A lower bound from overlapping impurity models for an 11-site piece of the triangular lattice in the attractive Hubbard model

The sites, with one orbital each, lie on a triangular grid:

 1   2   3   4   5   6
   7       8   9
        10  11

The 16 nearest-neighbour bonds are 1–2–3–4–5–6, 8–9, 10–11, 1–7, 2–7, 3–8, 4–8, 4–9, 5–9, 8–10, 8–11 and 9–11. The Hamiltonian is H = −t Σ hᵢⱼ + U Σ nᵢ↑nᵢ↓, where hᵢⱼ = Σσ (c†ᵢσ cⱼσ + h.c.) hops along a bond. Here t = 1 and U = −3, so energies are in units of t.

We bound E₀, the lowest energy of this finite lattice model with 11 electrons, by writing H as small impurity models plus free electrons.

Bounds are rounded outwards (lower ones down, upper ones up, after a tiny safety margin that can shift even round values). Gaps and their percentages come from the printed numbers.

The one-electron levels are −3.497, −2.149, −1.468, −0.838, −0.113, 0.667, 1 (twice), 1.545, 1.816 and 2.038, so 11 free electrons leave an open shell, with one in the orbital at 0.667. The best determinant found gives −24.377 and a Lanczos vector of spin 1/2 over 213,444 determinants gives E₀ ≤ −25.370. The difference, 0.993, serves as the correlation energy.

Let P be the spin-summed density matrix of free electrons at a temperature τ. For τ = 1, the best of seven tried for single sites, the chemical potential is 0.17 and the occupations, each rounded from its full value, are 1.95, 1.82, 1.67, 1.46, 1.14, 0.75, 0.61 (×2), 0.40, 0.32 and 0.27. In P, site i is tied to just one other orbital, its bath fᵢ ∝ Σ Pᵢⱼcⱼ over j ≠ i. Since −3n↑n↓ = −1.5(n − 1)² − 1.5(n − 1), we take from H, for each site, the two-orbital piece −1.5(nᵢ − 1)² − vΣσ(c†ᵢσfᵢσ + h.c.) + a(nᵢ − 1) + b(Σσ f†ᵢσfᵢσ − 1), with fᵢ normalized. What remains has no interaction, and the lowest energies of all the parts add up to a lower bound, although the fᵢ overlap. A piece's lowest energy is taken over all electron numbers. Below, fᵢ is row i of 100P, rounded and without its smallest entries, for the first of the equivalent sites; v, a and b are tuned; and the slack is the piece's mean in the symmetry-averaged trial state less its bound.

sites | fᵢ ∝ | v | a | b | energy ≥ | slack
1, 7 | 40c₇ + 37c₂ − 3c₃ − 2c₄ − 2c₈ | 0.6 | −0.26 | −0.32 | −2.1693 | 0.085
2 | 37c₁ + 37c₃ + 37c₇ − 3c₉ − 2c₄ | 0.6 | −0.29 | −0.38 | −2.1743 | 0.150
3 | 37c₂ + 35c₄ + 33c₈ − 7c₉ − 7c₁₁ − 5c₅ − 3c₁ − 3c₇ − 3c₁₀ − 2c₆ | 0.6 | −0.35 | −0.3 | −2.1680 | 0.125
4 | 35c₃ + 34c₅ + 31c₉ + 30c₈ − 9c₁₁ − 7c₁₀ − 2c₁ − 2c₂ − 2c₆ − 2c₇ | 0.59 | −0.29 | −0.37 | −2.1601 | 0.213
5 | 41c₆ + 34c₄ + 34c₉ − 7c₈ − 5c₃ − 5c₁₀ − 5c₁₁ | 0.65 | −0.27 | −0.29 | −2.2513 | 0.168
6 | 41c₅ − 3c₈ − 2c₃ − 2c₄ − 2c₉ | 0.45 | −0.33 | −0.15 | −1.9801 | 0.071
8 | 34c₁₀ + 33c₃ + 33c₁₁ + 30c₄ + 27c₉ − 7c₅ − 3c₆ − 2c₁ − 2c₇ | 0.8 | −0.02 | −0.32 | −2.5770 | 0.125
9 | 34c₅ + 33c₁₁ + 31c₄ + 27c₈ − 7c₃ − 5c₁₀ − 3c₂ − 2c₆ | 0.65 | −0.34 | −0.41 | −2.2557 | 0.160
10 | 38c₁₁ + 34c₈ − 7c₄ − 5c₅ − 5c₉ − 3c₃ | 0.58 | −0.33 | −0.29 | −2.1333 | 0.189
11 | 38c₁₀ + 33c₈ + 33c₉ − 9c₄ − 7c₃ − 5c₅ | 0.52 | −0.25 | −0.29 | −2.0401 | 0.217

The 11 pieces add up to at least −24.0785. H's one-body matrix less theirs has eigenvalues e = −0.496, 0.383, 0.388, 0.531, 0.551, 0.553, 0.556, 0.558, 0.955, 1.117 and 1.333, and the remainder is Σ e(n − 1) over those orbitals. With 11 electrons Σ e(n − 1) is at least −3.163, so E₀ ≥ −3.163 − 24.0785 = −27.2415. The 11 pieces' slacks add up to 1.588, which is 85% of the 1.8715 between this and the upper bound.

With P unrounded, τ sets how far the baths reach. A piece can also be a bond with its baths (orthogonalized to it and each other), any one-body terms and tuned shares of U. Each bound is found and verified in about 0.2 s for sites and 1.6 s for bonds, and gaps are shares of the correlation energy.

τ | neighbours' share of Σ Pᵢⱼ², i ≠ j | E₀ ≥ from 11 sites | gap | E₀ ≥ from 16 bonds | gap
0.1 | 84% | −27.528 | 217% | −26.607 | 125%
0.2 | 86% | −27.429 | 207% | −26.566 | 120%
0.3 | 88% | −27.373 | 202% | −26.527 | 117%
0.5 | 92% | −27.285 | 193% | −26.484 | 112%
0.7 | 95% | −27.226 | 187% | −26.472 | 111%
1 | 98% | −27.171 | 181% | −26.470 | 111%
2 | 99.7% | −27.195 | 184% | −26.495 | 113%

Without baths, the bounds and gaps are −31.965 (664%) for sites, −30.289 (495%) for bonds, −28.413 (306%) for triples and −27.223 (187%) for connected sets of four. At best, −26.470 ≤ E₀ ≤ −25.370. At other U, the best of those temperatures give:

U | best determinant | E₀ ≤ | τ | E₀ ≥ from sites | gap | τ | E₀ ≥ from bonds | gap
−0.5 | −16.8831 | −16.9183 | 0.2 | −17.2109 | 831% | 0.1 | −17.0549 | 388%
−1 | −18.320 | −18.455 | 0.3 | −19.044 | 436% | 0.1 | −18.772 | 235%
−2 | −21.277 | −21.766 | 0.7 | −22.985 | 249% | 0.3 | −22.476 | 145%
−4 | −27.708 | −29.236 | 2 | −31.563 | 152% | 2 | −30.682 | 95%
−8 | −44.963 | −46.546 | 2 | −50.596 | 256% | 2 | −49.387 | 179%